Exactly solvable pieces for the spin-3/2 Heisenberg model on the Shastry–Sutherland lattice, J = (1, 1/2)

Spins 3/2 sit on the infinite Shastry–Sutherland lattice (a square lattice with orthogonal diagonal dimers, equivalent to the tiling 3².4.3.4). Its 2D cell has four sites (A1 to A4), and A2(−1,0) is A2 shifted by (−1,0) cells. Each cell's ten bonds form two symmetry classes:
class 1, J₁ = 1: A1–A2, A1–A2(−1,0), A1–A3, A1–A3(0,1), A2–A4, A2–A4(0,1), A3–A4, A3–A4(−1,0) (making a connected net)
class 2, J₂ = 1/2: A1–A4(−1,1), A2–A3 (making dimers)
H = Σ J Sᵢ·Sⱼ counts each bond once, with ħ = 1. Bound the ground-state energy per site, e.

Decimal bounds are rounded outwards (lower ones down, upper ones up). Gaps and percentages come from the printed numbers.

Let cₖ be the mean of ⟨S·S⟩ over class k. The classes have 2 and 1/2 bonds per site, so e = 2c₁ + (1/4)c₂. An operator inequality on a small piece, averaged over its symmetry copies, constrains c₁ and c₂ in any state. Minimizing e under such constraints gives a lower bound. A piece's sites are numbered as listed, and a sum of spins shares its letter with its quantum number.

Single bonds allow −15/4 ≤ c₁, c₂ ≤ 9/4, so e ≥ −135/16, with the optimum c = (−15/4, −15/4).

Stars.
(a) On the four-arm star {A1, A2, A3, A2(−1,0), A3(0,1)}, K = S₂+S₃+S₄+S₅ and T = S₁+K give S₁·K = (1/2)T(T+1) − (1/2)K(K+1) − 15/8, with minimum −21/2 at (K, T) = (6, 9/2) (next −9 at (5, 7/2), then −15/2 at (4, 5/2)). Its four bonds of class 1 give 4c₁ ≥ −21/2, which the last optimum's −15 violates.
(b) On the five-arm star {A1, A2, A3, A2(−1,0), A3(0,1), A4(−1,1)}, K = S₂+…+S₆ and T = S₁+K give S₁·K = (1/2)T(T+1) − (1/2)K(K+1) − 15/8, with minimum −51/4 at (K, T) = (15/2, 6) (next −45/4 at (13/2, 5), then −39/4 at (11/2, 4)). Its bonds 1–2, 1–3, 1–4, 1–5 (class 1) and 1–6 (class 2) give 4c₁ + c₂ ≥ −51/4, which the last optimum's −75/4 violates.
By (a) and (b), e = (1/4)(4c₁) + (1/4)(4c₁ + c₂) ≥ −21/8 − 51/16 = −93/16, now at c = (−21/8, −9/4).

Simplices.
(c) On the triangle {A1, A2, A3}, T = S₁+S₂+S₃ gives S₁·S₂ + S₁·S₃ + S₂·S₃ = (1/2)T(T+1) − 45/8, with minimum −21/4 at T = 1/2 (next −15/4 at 3/2, then −5/4 at 5/2). Its bonds 1–2, 1–3 (class 1) and 2–3 (class 2) give 2c₁ + c₂ ≥ −21/4, which the last optimum's −15/2 violates.
By (a) and (c), e = (3/8)(4c₁) + (1/4)(2c₁ + c₂) ≥ −63/16 − 21/16 = −21/4, now at c = (−21/8, 0).

Complete multipartite pieces.
(d) On the square {A1, A4, A2, A3} (opposite corners first), K = S₁+S₂, L = S₃+S₄ and T = K+L give K·L = (1/2)T(T+1) − (1/2)L(L+1) − (1/2)K(K+1), with minimum −12 at (K, L, T) = (3, 3, 0) (next −11 at (3, 3, 1)). Its four bonds of class 1 give 4c₁ ≥ −12, which the last optimum's −21/2 satisfies.
They gain nothing, as c = (−21/8, 0) still satisfies the one inequality kept for these pieces.

Pieces with weighted inner bonds.
(e) On the 5-site piece {A1, A2(−1,0), A3(0,1), A2, A3}, K = S₄+S₅, L = S₂+S₃+K and T = S₁+L give 2S₁·L + S₄·S₅ = T(T+1) − L(L+1) + (1/2)K(K+1) − 15/2, with minimum −75/4 at (K, L, T) = (2, 5, 7/2) and (3, 6, 9/2) (next −71/4 at (1, 4, 5/2)). Its bonds 1–2, 1–3, 1–4, 1–5 (class 1) and 4–5 (class 2), counted with their weights, give 8c₁ + c₂ ≥ −75/4, which the last optimum's −21 violates.
By (e), e = (1/4)(8c₁ + c₂) ≥ −75/16, now at c = (−87/34, 117/68).

Trial states give upper bounds.
Put A2 and A3 down and A1 and A4 up in every cell. Then 8 of 8 and 0 of 2 bonds are antiparallel, so c = (−9/4, 9/4) and e ≤ −63/16 = −3.9375.
On each antiparallel bond, with i up and j down, now apply exp(−2iθ SˣᵢSʸⱼ), and write s = sin θ, u = cos θ. These gates commute, and a partner of spin S shortens a site's mean spin by u^(2S). Summing 2S over a site's partners gives m = 12. With g = uᵐ⁻¹, a gated bond's ⟨S·S⟩ is multiplied by gᵢgⱼ + s(gᵢ + gⱼ), and any other's by u^(2S) for each partner that its ends don't share:
  c₁ = −(9/4)u²² − (9/2)su¹¹
  c₂ = (9/4)u¹²
At s = 0.09, c ≈ (−2.4447, 2.1428) and e ≤ −4.3537.

Each row keeps the pieces above it, except in the last column. Gaps run from the exact fractions above to the −4.3537 of the gated state, relative to its magnitude.
pieces added | inequalities kept for these pieces (the strongest for each left side) | e ≥ | gap | e ≥ from these and single bonds
single bonds | 4 | −8.4375 | 94% | −8.4375
stars | 5 | −5.8125 | 34% | −5.8125
simplices | 1 | −5.2500 | 21% | −6.9375
complete multipartite pieces | 1 | −5.2500 | 21% | −6.9375
pieces with weighted inner bonds | 98 | −4.6875 | 7.7% | −4.6875
The last column also rests on:
  for simplices, e = (3/2)c₁ + (1/4)(2c₁ + c₂) ≥ −45/8 − 21/16 = −111/16
  for complete multipartite pieces, e = (1/4)c₂ + (1/2)(4c₁) ≥ −15/16 − 6 = −111/16
Of the inequalities kept in all rows together, 100 aren't printed above, as no bound in the table needs them.

So −4.6875 ≤ e ≤ −4.3537. With e ≤ −4.3537, the inequalities above force −2.625 ≤ c₁ ≤ −2.027; c₂ ≥ −1.196.

Varying J₂ alone also uses:
  4c₁ + 2c₂ ≥ −19/2, from weights 2 (3–4) and 1 (1–3, 1–4, 2–3, 2–4) on the braced square {A1, A4, A2, A3}
  15c₁ + 7c₂ ≥ −69/2, from weights 4 (1–2, 1–3, 1–4, 1–5) and 3 (2–3, 4–5) on the bow tie {A1, A2, A3, A2(−1,0), A4(−1,1)}
  52c₁ + 15c₂ ≥ −429/4, from weights 10 (1–2, 1–3, 1–4, 1–5, 1–6), 6 (4–5, 4–6) and 5 (2–3) on the 6-site piece {A1, A2, A3, A4(−1,1), A2(−1,0), A3(0,1)}
  68c₁ + 21c₂ ≥ −567/4, from weights 14 (1–2, 1–3, 1–4, 1–5, 1–6), 7 (2–3) and 6 (4–5, 4–6) on the 6-site piece {A1, A2, A3, A4(−1,1), A2(−1,0), A3(0,1)}
The bound is then a broken line:
J₂ | optimal c | e ≥
0 to 1/2 | (−21/8, 9/4) | −21/4 + (9/8)J₂
1/2 to 15/13 | (−87/34, 117/68) | −87/17 + (117/136)J₂
15/13 to 21/17 | (−7/4, −13/12) | −7/2 − (13/24)J₂
21/17 to 28/15 | (−153/92, −879/644) | −153/46 − (879/1288)J₂
28/15 to 2 | (−5/4, −9/4) | −5/2 − (9/8)J₂